Weighted clusters for a compass–Heisenberg-type model on a 1/2-depleted body-centred cubic lattice, K = −1, J = 0.3

Spins 1/2 with Pauli matrices σ = (X, Y, Z) sit on an infinite body-centred cubic lattice with 1/2 of its sites removed. Its 3D cell has four sites (A1 to A4), and A2(1,0,0) is A2 shifted by (1,0,0) cells. Each cell's eight bonds are equivalent, with K = −1: x-bonds A1–A2(1,0,0), A1–A3(1,1,1), A2–A4(0,1,0), A3–A4(0,0,−1); y-bonds A1–A2, A1–A3, A2–A4, A3–A4.
H = Σ K σᵞᵢσᵞⱼ + J Σ σᵢ·σⱼ counts each bond once, with J = 0.3. Here γ is the bond's own axis. Bound the ground-state energy per site, e.

Bounds are rounded outwards (lower ones down, upper ones up), and a tiny safety margin can shift even round values. Unless stated otherwise, gaps and percentages come from the printed numbers.

Let k be the mean of ⟨σᵞσᵞ⟩ over the bonds and c that of ⟨σ·σ⟩ over the bonds. Then e = −2k + 0.6 c. A symmetry that permutes the bonds' axes permutes X, Y and Z with them, by a rotation that includes time reversal if the permutation is odd. One bond is diagonal in Bell states, with levels 0.1, 1.3, −0.7, −0.7. Term by term, e ≥ −2 × 0.7 = −1.4000.

Any state bounds e from above. These repeat a unit along the given cell vectors, perhaps with commuting or disjoint gates on top, so that interval arithmetic can evaluate them on the infinite lattice.
optimized unit | repeated by | e ≤
eight unentangled spins | (1,1,0) (1,0,1) (0,1,1) | −1 + 10⁻⁶
eight spins with 16 commuting gates exp(−iθSᶻSᶻ), one a bond, in local axes | (1,1,0) (1,0,1) (0,1,1) | −1.0233
one 16-site cluster | (1,1,2) (1,−1,0) (0,1,−1) | −1.0279
one 16-site cluster joined by three 4-site gates | (1,1,2) (1,1,0) (1,−1,0) | −1.0281

For Anderson's cluster bound, spread one cell's total couplings, −8 for k and 2.4 for c, over the matching terms in a cluster, to make an operator W. Averaged over its symmetry copies, ⟨W⟩ = 4e in the ground state, so e ≥ λ/4 for its lowest eigenvalue λ. The weights can be tuned, and other terms added with weights that cancel over equivalent places, since neither changes that average. These are six of 46 clusters tried with tuned weights, each the best trade-off of bound and simplicity in its size range, except IV, picked as a weaker contrast:
I, A1 with its four neighbours: A1, A2, A3, A2(1,0,0), A3(1,1,1)
II, A1 with its four neighbours and two further sites: A1, A2, A2(1,0,0), A3, A3(1,1,1), A4, A4(0,0,−1)
III, A1 with its four neighbours and four further sites: A1, A2, A3, A2(1,0,0), A3(1,1,1), A4(1,0,0), A4(0,1,0), A4(0,0,−1), A4(1,1,1)
IV, an octagon with two of its 14 neighbours: A1, A2, A4, A2(0,−1,0), A1(0,−1,0), A2(1,−1,0), A4(1,0,0), A2(1,0,0), A3, A3(1,0,1)
V, A1 with its four neighbours and six further sites: A1, A2, A3, A2(1,0,0), A3(1,1,1), A4, A4(1,1,0), A4(1,0,0), A4(0,1,0), A4(0,0,−1), A4(1,1,1)
VI, A1 with its four neighbours and eight further sites: A1, A2, A2(1,0,0), A3, A3(1,1,1), A4, A4(1,1,0), A4(0,0,−1), A4(0,1,0), A4(1,0,0), A4(1,1,1), A1(−1,−1,−1), A1(−1,0,0)

The table has certified lower bounds on e, with the number of free weights in brackets. The gap is from a row's best bound to the best trial state's energy, relative to that energy's magnitude, 1.0281.
cluster | sites | bonds | equal weights | tuned weights | added pair terms | added four-site terms | gap | seconds
I | 5 | 4 | −1.1084 | none free | none free | none free | 7.8% | <0.1
II | 7 | 7 | −1.1314 | −1.0858 (12) | −1.0680 (50) | not run | 3.9% | 0.6
III | 9 | 8 | −1.0956 | −1.0708 (2) | −1.0627 (8) | not run | 3.4% | 0.3
IV | 10 | 12 | −1.1485 | −1.0841 (4) | −1.0659 (15) | not run | 3.7% | 0.7
V | 11 | 12 | −1.0913 | −1.0663 (4) | −1.0531 (22) | not run | 2.4% | 2
VI | 13 | 14 | −1.1036 | −1.0609 (12) | not run | not run | 3.2% | 12
On V, tuned weights close 40% of the gap from −1.0913 and added pair terms 21%. The 9 sites of III beat the 10 of IV by 0.0032.

Number the sites of V from 1 to 11. Each row's terms share its weight evenly.
for | terms | equal weight | mean in a ground state of that W | tuned weight
k | 1–2, 1–3, 1–4, 1–5 | −8/3 | 0.617 | −4.97
k | 2–6, 3–6, 4–7, 5–7 | −8/3 | 0.788 | −0.6
k | 2–9, 3–10, 4–8, 5–11 | −8/3 | 0.525 | −2.43
c | 1–2, 1–3, 1–4, 1–5 | 0.8 | 0.292 | 1.39
c | 2–6, 3–6, 4–7, 5–7 | 0.8 | 0.609 | 0.24
c | 2–9, 3–10, 4–8, 5–11 | 0.8 | 0.074 | 0.77
Equal weights let k be 0.525 on 2–9 but 0.788 on the equivalent 2–6. Tuning gives these two terms the weights −0.61 and −0.15, and both means become 0.602 in a mixture of the tuned W's lowest states. With these rounded weights, interval Cholesky factorization proves W ≥ −4.2653, so e ≥ −1.0664. The table's −1.0663 comes from a separate certificate, with the weights tuned to seven decimals.

That optimum still tells apart operators that the lattice makes equivalent. Added terms equalize the sets (a), (b) and (c) in turn, each the best of up to four tried, using four of the 18 further free weights.
set | added terms | mean just before its turn | weight
(a) | X₆X₈, X₆X₁₁, Y₇Y₉, Y₇Y₁₀ | −0.455 | 0.15
(a) | X₇X₉, X₇X₁₀, Y₆Y₈, Y₆Y₁₁ | −0.625 | −0.15
(b) | X₁X₇, Y₁Y₆ | 0.540 | −0.39
(b) | X₄X₅, Y₂Y₃ | 0.602 | 0.39
(c) | X₁X₂, X₁X₃, Y₁Y₄, Y₁Y₅ | −0.531 | −0.07
(c) | X₂X₆, X₃X₆, Y₄Y₇, Y₅Y₇ | −0.499 | 0.16
(c) | X₄X₈, X₅X₁₁, Y₂Y₉, Y₃Y₁₀ | −0.572 | −0.09
The six earlier weights are now −6.22, 0.18, −1.96, 1.91, −0.17, 0.66. With this rounding, W ≥ −4.2297, so e ≥ −1.0575, a gain of 0.0089. With unrounded weights, the three steps bring 51%, 36% and 13% of the gain. The table's −1.0531 comes from a separate certificate, with all 22 free weights tuned to seven decimals.

The best lower bound is the table's entry for V with added pair terms, whose certificate isn't printed. So −1.0531 ≤ e ≤ −1.0281, which is 0.0281 to 0.0531 below the unentangled state's −1. Diagonalizing 16 sites with periods (1,2,1) (1,0,1) (1,0,−1) gives an uncertified −1.0409.
uncertified mean | optimum of cluster V | best trial state | difference × coefficient in e
k | 0.5787 | 0.5528 | 0.0518
c | 0.1737 | 0.1290 | −0.0268
The last column adds up to 0.0250, which is cluster V's gap.

Retuning cluster V, without added terms, at other values of J gives these bounds, beside its uncertified means:
J | e ≥ | k | c
−0.3 | −1.7992 | 0.62 | 0.94
−0.1 | −1.4292 | 0.62 | 0.90
0.1 | −1.1795 | 0.62 | 0.34
0.5 | −1.0001 | 0.33 | −0.34
0.7 | −1.4617 | −0.14 | −1.24
1.1 | −2.5097 | −0.24 | −1.36
Used as a trial state at another J, the original ground state has energy e + (2c)(J − 0.3), which can't be below that row's bound. Since e ≤ −1.0281, J = 0.5 gives c ≥ (−1.0001 + 1.0281)/0.4 ≥ 0.070 and J = 0.1 gives c ≤ (−1.1795 + 1.0281)/(−0.4) ≤ 0.379.